Intermediate Hamiltonians for a sum of two powers in two dimensions

In the continuum in two dimensions, H = −∇² + V(r) (ħ = 1, mass ½), with V(r) = r^(5/2) + 0.2r. Bound the lowest level E with m = 0 and with |m| = 1, by splitting off a solvable harmonic Hamiltonian H₀ and projecting the rest on N functions. Errors, in brackets, are relative to the kinetic energy.

Bounds are rounded outwards (lower ones down, upper ones up). Errors come from the printed numbers.

Write H = H₀ + W with W > 0. By Cauchy–Schwarz, W ≥ Σ|i⟩(B⁻¹)ᵢⱼ⟨j| for any N functions, where Bᵢⱼ = ⟨i|1/W|j⟩. Bazley takes H₀'s lowest eigenstates, so the levels are bounded below by those of an N×N matrix, but capped at the first level of H₀ that is left out. Ritz's upper bound uses ⟨i|W|j⟩ in place of B⁻¹. Integrals and eigenvalues are enclosed in interval arithmetic, and errors are measured from the middle of a validated node count's interval. The tables give that matrix's lowest eigenvalue, the cap, and the resulting bounds.

For m = 0, 2.26243488 < E < 2.26243489, with a kinetic energy near 1.20, and the next level is between 7.286874 and 7.286875, with a kinetic energy near 3.96. The base potential r² leaves W = 0.2r − r² + r^(5/2). H₀'s levels begin 2, 6 and 10, and its first two reduced radial functions are √r e^(−r²/2) and (1 − r²)√r e^(−r²/2). In the first, ⟨1/W⟩ ≈ 19.24988, whose inverse 0.0519484 replaces ⟨W⟩ ≈ 0.310248. For N = 2, with normalized functions, B ≈ [[19.249880, 13.680316], [13.680316, 12.169312]] and B⁻¹ ≈ [[0.258335, −0.290411], [−0.290411, 0.408644]].
N | matrix's lowest | cap | lower | Ritz | lower, next level
1 | 2.052 | 6 | 2.05 (18%) | 2.311 (4.0%) | 6.00 (32%)
2 | 2.2381 | 10 | 2.238 (2.0%) | 2.26276 (0.027%) | 6.42 (22%)
3 | 2.25392 | 14 | 2.2539 (0.71%) | 2.26275 (0.026%) | 7.258 (0.73%)
4 | 2.26115 | 18 | 2.2611 (0.11%) | 2.262492 (0.0048%) | 7.263 (0.60%)
6 | 2.262269 | 26 | 2.26226 (0.015%) | 2.2624360 (0.000093%) | 7.2854 (0.037%)

Lowering the base to r² − 6 makes W more nearly constant, but lowers the caps. In its lowest state, ⟨1/W⟩ ≈ 0.159339, whose inverse 6.27593 replaces ⟨W⟩ ≈ 6.31025. For N = 2, with normalized functions, B ≈ [[0.159338975, 0.0103491886], [0.0103491886, 0.136139756]] and B⁻¹ ≈ [[6.307069, −0.4794562], [−0.4794562, 7.381841]].
N | matrix's lowest | cap | lower | Ritz | lower, next level
1 | 2.2759 | 0 | 0.00 (189%) | 2.311 (4.0%) | 0.00 (184%)
2 | 2.262168 | 4 | 2.26216 (0.023%) | 2.26276 (0.027%) | 4.00 (83%)
3 | 2.262183 | 8 | 2.26218 (0.021%) | 2.26275 (0.026%) | 7.2856 (0.032%)
4 | 2.2623715 | 12 | 2.262371 (0.0053%) | 2.262492 (0.0048%) | 7.28637 (0.013%)
6 | 2.26243274 | 20 | 2.2624327 (0.00018%) | 2.2624360 (0.000093%) | 7.286778 (0.0024%)
The cap sets the lower bound on E at N = 1.
The lowered base gives the better lower bound on E at N = 2, 3, 4 and 6.

For |m| = 1, 4.66413709 < E < 4.66413710, with a kinetic energy near 2.51, and the next level is between 9.933996 and 9.933998, with a kinetic energy near 5.41. With the base r², H₀'s levels begin 4, 8 and 12, and its first two reduced radial functions are r^(3/2) e^(−r²/2) and (1 − r²/2)r^(3/2) e^(−r²/2). In the first, ⟨1/W⟩ ≈ 5.56956, whose inverse 0.179547 replaces ⟨W⟩ ≈ 0.815125. For N = 2, with normalized functions, B ≈ [[5.569564, 5.006718], [5.006718, 5.919306]] and B⁻¹ ≈ [[0.749210, −0.633703], [−0.633703, 0.704943]].
N | matrix's lowest | cap | lower | Ritz | lower, next level
1 | 4.1795 | 8 | 4.17 (20%) | 4.82 (6.2%) | 8.00 (36%)
2 | 4.6502 | 12 | 4.650 (0.56%) | 4.6660 (0.074%) | 8.80 (21%)
3 | 4.6516 | 16 | 4.651 (0.52%) | 4.66451 (0.015%) | 9.846 (1.6%)
4 | 4.66129 | 20 | 4.6612 (0.12%) | 4.66427 (0.0053%) | 9.912 (0.41%)
6 | 4.664037 | 28 | 4.66403 (0.0043%) | 4.6641401 (0.00012%) | 9.9309 (0.057%)

Lowering the base to r² − 6 makes W more nearly constant, but lowers the caps. In its lowest state, ⟨1/W⟩ ≈ 0.1489898, whose inverse 6.71187 replaces ⟨W⟩ ≈ 6.81513. For N = 2, with normalized functions, B ≈ [[0.14898979, 0.016404325], [0.016404325, 0.12568738]] and B⁻¹ ≈ [[6.809728, −0.8887844], [−0.8887844, 8.072250]].
N | matrix's lowest | cap | lower | Ritz | lower, next level
1 | 4.7119 | 2 | 2.00 (106%) | 4.82 (6.2%) | 2.00 (147%)
2 | 4.663675 | 6 | 4.66367 (0.019%) | 4.6660 (0.074%) | 6.00 (73%)
3 | 4.663807 | 10 | 4.66380 (0.013%) | 4.66451 (0.015%) | 9.93323 (0.014%)
4 | 4.663997 | 14 | 4.66399 (0.0059%) | 4.66427 (0.0053%) | 9.93348 (0.0096%)
6 | 4.66413176 | 22 | 4.6641317 (0.00021%) | 4.6641401 (0.00012%) | 9.93380 (0.0036%)
The cap sets the lower bound on E at N = 1.
The lowered base gives the better lower bound on E at N = 2, 3, 4 and 6.